A sum of squares for six Majorana fermions with seven couplings

The γᵢ are Hermitian, with γᵢγⱼ + γⱼγᵢ = 2δᵢⱼ, and act on 8 states, of both fermion parities. A string is a Hermitian product such as iγ₁γ₂, and squares to 1. Enclose the lowest eigenvalue E₀ of
  (a) H = 3iγ₁γ₂ + 4γ₁γ₂γ₃γ₄ − γ₁γ₂γ₄γ₆ − 3γ₁γ₃γ₄γ₆ + 4γ₁γ₃γ₅γ₆ − 3γ₂γ₄γ₅γ₆ − 4γ₃γ₄γ₅γ₆
  (b) H = −4iγ₁γ₂ + 3γ₁γ₂γ₃γ₄ − 2γ₁γ₂γ₄γ₆ − 2γ₁γ₃γ₄γ₆ − 4γ₁γ₃γ₅γ₆ − 4γ₂γ₄γ₅γ₆ − 3γ₃γ₄γ₅γ₆
  (c) H = 3iγ₁γ₂ + 3γ₁γ₂γ₃γ₄ + 4γ₁γ₂γ₄γ₆ + 4γ₁γ₃γ₄γ₆ − 3γ₁γ₃γ₅γ₆ + 4γ₂γ₄γ₅γ₆ + 4γ₃γ₄γ₅γ₆

Bounds are rounded outwards (lower ones down, upper ones up). Unless stated otherwise, percentages come from the rounded numbers as printed.

(a) Giving each term its own lowest eigenvalue, E₀ ≥ −22. The aim is to write the energy as a constant plus squares A†A, whose means cannot be negative. Take
  A₁ = 6 + 3iγ₁γ₂ − γ₁γ₃γ₄γ₆ + 4γ₁γ₃γ₅γ₆ − γ₃γ₄γ₅γ₆
    A₁² = 63 + 36iγ₁γ₂ − 12γ₁γ₃γ₄γ₆ + 48γ₁γ₃γ₅γ₆ − 12γ₃γ₄γ₅γ₆ − 6iγ₁γ₂γ₃γ₄γ₅γ₆
  A₂ = 3γ₁γ₂γ₄γ₆ − γ₂γ₄γ₅γ₆ − 2γ₁γ₅ − 2γ₁γ₂γ₃γ₅
    A₂†A₂ = 18 − 12γ₂γ₄γ₅γ₆ − 12γ₃γ₄γ₅γ₆ − 4γ₁γ₂γ₄γ₆ − 4γ₁γ₃γ₄γ₆
  A₃ = 4γ₁γ₃γ₅γ₆ + 4γ₂γ₄γ₅γ₆ + γ₄γ₅
    A₃†A₃ = 33 + 32γ₁γ₂γ₃γ₄ − 8γ₁γ₃γ₄γ₆
Let W = 2A₁² + 6A₂†A₂ + 3A₃†A₃, and compare it with the energy term by term:
operator | coefficient in W | in 24H
iγ₁γ₂ | 2·36 = 72 | 72
γ₁γ₂γ₃γ₄ | 3·32 = 96 | 96
γ₁γ₂γ₄γ₆ | 6·(−4) = −24 | −24
γ₁γ₃γ₄γ₆ | 2·(−12) + 6·(−4) + 3·(−8) = −72 | −72
γ₁γ₃γ₅γ₆ | 2·48 = 96 | 96
γ₂γ₄γ₅γ₆ | 6·(−12) = −72 | −72
γ₃γ₄γ₅γ₆ | 2·(−12) + 6·(−12) = −96 | −96
iγ₁γ₂γ₃γ₄γ₅γ₆ | 2·(−6) = −12 | 0
1 | 2·63 + 6·18 + 3·33 = 333 | 0
So 24H = W − 333 + 12iγ₁γ₂γ₃γ₄γ₅γ₆. As ⟨W⟩ ≥ 0 and no string's mean exceeds 1 in size, E₀ ≥ (−333 − 12)/24 = −115/8 = −14.375.

For an upper bound, start from the state with iγ₁γ₂ = iγ₃γ₄ = −1, iγ₅γ₆ = 1. With c = cos θ and s = sin θ, U = exp(iθG/2) has U†PU = cP + i·sPG if P anticommutes with G. Apply U in turn for
  G = iγ₁γ₄, c₁ = 21/29, s₁ = −20/29
  G = iγ₂γ₆, c₂ = 24/25, s₂ = −7/25
Only products of the fixed strings have nonzero means in the starting state, so ⟨iγ₁γ₂⟩ = −c₁c₂ = −504/725, ⟨γ₁γ₂γ₃γ₄⟩ = −c₂ = −24/25, ⟨γ₁γ₂γ₄γ₆⟩ = 0, ⟨γ₁γ₃γ₄γ₆⟩ = −s₂ = 7/25, ⟨γ₁γ₃γ₅γ₆⟩ = s₁c₂ = −96/145, ⟨γ₂γ₄γ₅γ₆⟩ = −s₁ = 20/29, ⟨γ₃γ₄γ₅γ₆⟩ = c₁c₂ = 504/725. This gives ⟨H⟩ = 3·(−504/725) + 4·(−24/25) − 3·(7/25) + 4·(−96/145) − 3·(20/29) − 4·(504/725) ≤ −14.2634.

Hence −14.375 ≤ E₀ ≤ −14.2634, a gap of 0.78% of the trial energy's depth below the spectrum's mean (at 0). Numerically (uncertified) E₀ ≈ −14.2937, so the lower bound has 73% of the slack. Of the unrounded lower bound's slack in the ground state, in shares rounded to add up, the squares in turn hold 20%, 62%, 18%, and the leftover terms 0%.

(b) Term by term, E₀ ≥ −22. Take
  A₁ = 8γ₁γ₂γ₄γ₆ − 3γ₂γ₃ − 5γ₁γ₅ + 2γ₃γ₆ + 6iγ₄γ₆ − 4γ₂γ₃γ₄γ₅
    A₁†A₁ = 154 − 48γ₁γ₃γ₄γ₆ − 96γ₂γ₄γ₅γ₆ + 72γ₁γ₂γ₃γ₄ − 96iγ₁γ₂ − 84γ₁γ₃γ₅γ₆ − 30γ₁γ₂γ₃γ₅ + 24iγ₃γ₄
  A₂ = 4γ₁γ₃γ₄γ₆ − 3γ₂γ₄γ₅γ₆ − 6γ₁γ₅ − γ₄γ₅ − 3iγ₂γ₃γ₅γ₆
    A₂†A₂ = 71 + 24γ₁γ₂γ₃γ₅ − 48γ₃γ₄γ₅γ₆ − 8γ₁γ₃γ₅γ₆ − 36γ₁γ₂γ₄γ₆ − 18iγ₃γ₄
Let W = 3A₁†A₁ + 4A₂†A₂:
operator | in W | in 72H
iγ₁γ₂ | 3·(−96) = −288 | −288
γ₁γ₂γ₃γ₄ | 3·72 = 216 | 216
γ₁γ₂γ₄γ₆ | 4·(−36) = −144 | −144
γ₁γ₃γ₄γ₆ | 3·(−48) = −144 | −144
γ₁γ₃γ₅γ₆ | 3·(−84) + 4·(−8) = −284 | −288
γ₂γ₄γ₅γ₆ | 3·(−96) = −288 | −288
γ₃γ₄γ₅γ₆ | 4·(−48) = −192 | −216
γ₁γ₂γ₃γ₅ | 3·(−30) + 4·24 = 6 | 0
iγ₃γ₄ | 3·24 + 4·(−18) = 0 | 0
1 | 3·154 + 4·71 = 746 | 0
So 72H = W − 746 − 4γ₁γ₃γ₅γ₆ − 24γ₃γ₄γ₅γ₆ − 6γ₁γ₂γ₃γ₅. Thus E₀ ≥ (−746 − 4 − 24 − 6)/72 = −65/6 ≥ −10.8334.

For an upper bound, start from the state with iγ₁γ₂ = iγ₃γ₄ = 1, iγ₅γ₆ = −1. Apply U for
  G = iγ₃γ₆, c₁ = 4/5, s₁ = 3/5
Then ⟨iγ₁γ₂⟩ = ⟨γ₃γ₄γ₅γ₆⟩ = 1, ⟨γ₁γ₂γ₃γ₄⟩ = −c₁ = −4/5, ⟨γ₁γ₂γ₄γ₆⟩ = s₁ = 3/5, ⟨γ₁γ₃γ₄γ₆⟩ = ⟨γ₁γ₃γ₅γ₆⟩ = ⟨γ₂γ₄γ₅γ₆⟩ = 0. This gives ⟨H⟩ = −4 + 3·(−4/5) − 2·(3/5) − 3 = −53/5 = −10.6.

Hence −10.8334 ≤ E₀ ≤ −10.6, a gap of 2.2% of the trial energy's depth below the spectrum's mean (at 0). Numerically E₀ ≈ −10.6620, so the lower bound has 73% of the slack. The squares hold 27%, 27%, and the leftover terms 46%.

(c) Term by term, E₀ ≥ −25. Take
  A₁ = 4 + 10γ₁γ₂γ₃γ₄ − γ₁γ₃γ₄γ₆ + 5γ₁γ₃γ₅γ₆ + 6γ₂γ₃γ₄γ₅ − 4γ₁γ₂γ₅γ₆
    A₁² = 194 + 80γ₁γ₂γ₃γ₄ + 40γ₁γ₃γ₄γ₆ + 40γ₁γ₃γ₅γ₆ + 40γ₂γ₃γ₄γ₅ − 20γ₁γ₂γ₅γ₆ + 100γ₂γ₄γ₅γ₆ + 80γ₃γ₄γ₅γ₆ + 60γ₁γ₂γ₄γ₆
  A₂ = γ₁γ₂γ₃γ₄ − 10γ₁γ₂γ₄γ₆ + 3γ₁γ₃γ₅γ₆ − 5γ₂γ₃ + 6iγ₄γ₆ − 2γ₁γ₂γ₃γ₅ + 9γ₂γ₃γ₄γ₅
    A₂†A₂ = 256 + 6γ₂γ₄γ₅γ₆ − 60γ₂γ₃γ₄γ₅ + 100γ₁γ₃γ₄γ₆ + 120iγ₁γ₂ + 40γ₃γ₄γ₅γ₆ − 180γ₁γ₃γ₅γ₆ + 30γ₁γ₂γ₅γ₆ + 54γ₁γ₂γ₄γ₆ + 24iγ₁γ₂γ₃γ₄γ₅γ₆
Let W = 3A₁² + 2A₂†A₂:
operator | in W | in 80H
iγ₁γ₂ | 2·120 = 240 | 240
γ₁γ₂γ₃γ₄ | 3·80 = 240 | 240
γ₁γ₂γ₄γ₆ | 3·60 + 2·54 = 288 | 320
γ₁γ₃γ₄γ₆ | 3·40 + 2·100 = 320 | 320
γ₁γ₃γ₅γ₆ | 3·40 + 2·(−180) = −240 | −240
γ₂γ₄γ₅γ₆ | 3·100 + 2·6 = 312 | 320
γ₃γ₄γ₅γ₆ | 3·80 + 2·40 = 320 | 320
γ₂γ₃γ₄γ₅ | 3·40 + 2·(−60) = 0 | 0
γ₁γ₂γ₅γ₆ | 3·(−20) + 2·30 = 0 | 0
iγ₁γ₂γ₃γ₄γ₅γ₆ | 2·24 = 48 | 0
1 | 3·194 + 2·256 = 1094 | 0
So 80H = W − 1094 + 32γ₁γ₂γ₄γ₆ + 8γ₂γ₄γ₅γ₆ − 48iγ₁γ₂γ₃γ₄γ₅γ₆. Thus E₀ ≥ (−1094 − 32 − 8 − 48)/80 = −14.775.

For an upper bound, start from the state with iγ₁γ₂ = iγ₃γ₄ = iγ₅γ₆ = −1. Apply U in turn for
  G = iγ₁γ₄, c₁ = 21/29, s₁ = −20/29
  G = iγ₁γ₅, c₂ = 15/17, s₂ = −8/17
Then ⟨iγ₁γ₂⟩ = ⟨γ₃γ₄γ₅γ₆⟩ = −c₁c₂ = −315/493, ⟨γ₁γ₂γ₃γ₄⟩ = −c₂ = −15/17, ⟨γ₁γ₂γ₄γ₆⟩ = −s₁s₂ = −160/493, ⟨γ₁γ₃γ₄γ₆⟩ = c₁s₂ = −168/493, ⟨γ₁γ₃γ₅γ₆⟩ = −s₁ = 20/29, ⟨γ₂γ₄γ₅γ₆⟩ = s₁c₂ = −300/493. This gives ⟨H⟩ = 3·(−315/493) + 3·(−15/17) + 4·(−160/493) + 4·(−168/493) − 3·(20/29) + 4·(−300/493) + 4·(−315/493) = −7042/493 ≤ −14.2839.

Hence −14.775 ≤ E₀ ≤ −14.2839, a gap of 3.4% of the trial energy's depth below the spectrum's mean (at 0). Numerically E₀ ≈ −14.4018, so the lower bound has 76% of the slack. The squares hold 15%, 17%, and the leftover terms 68%.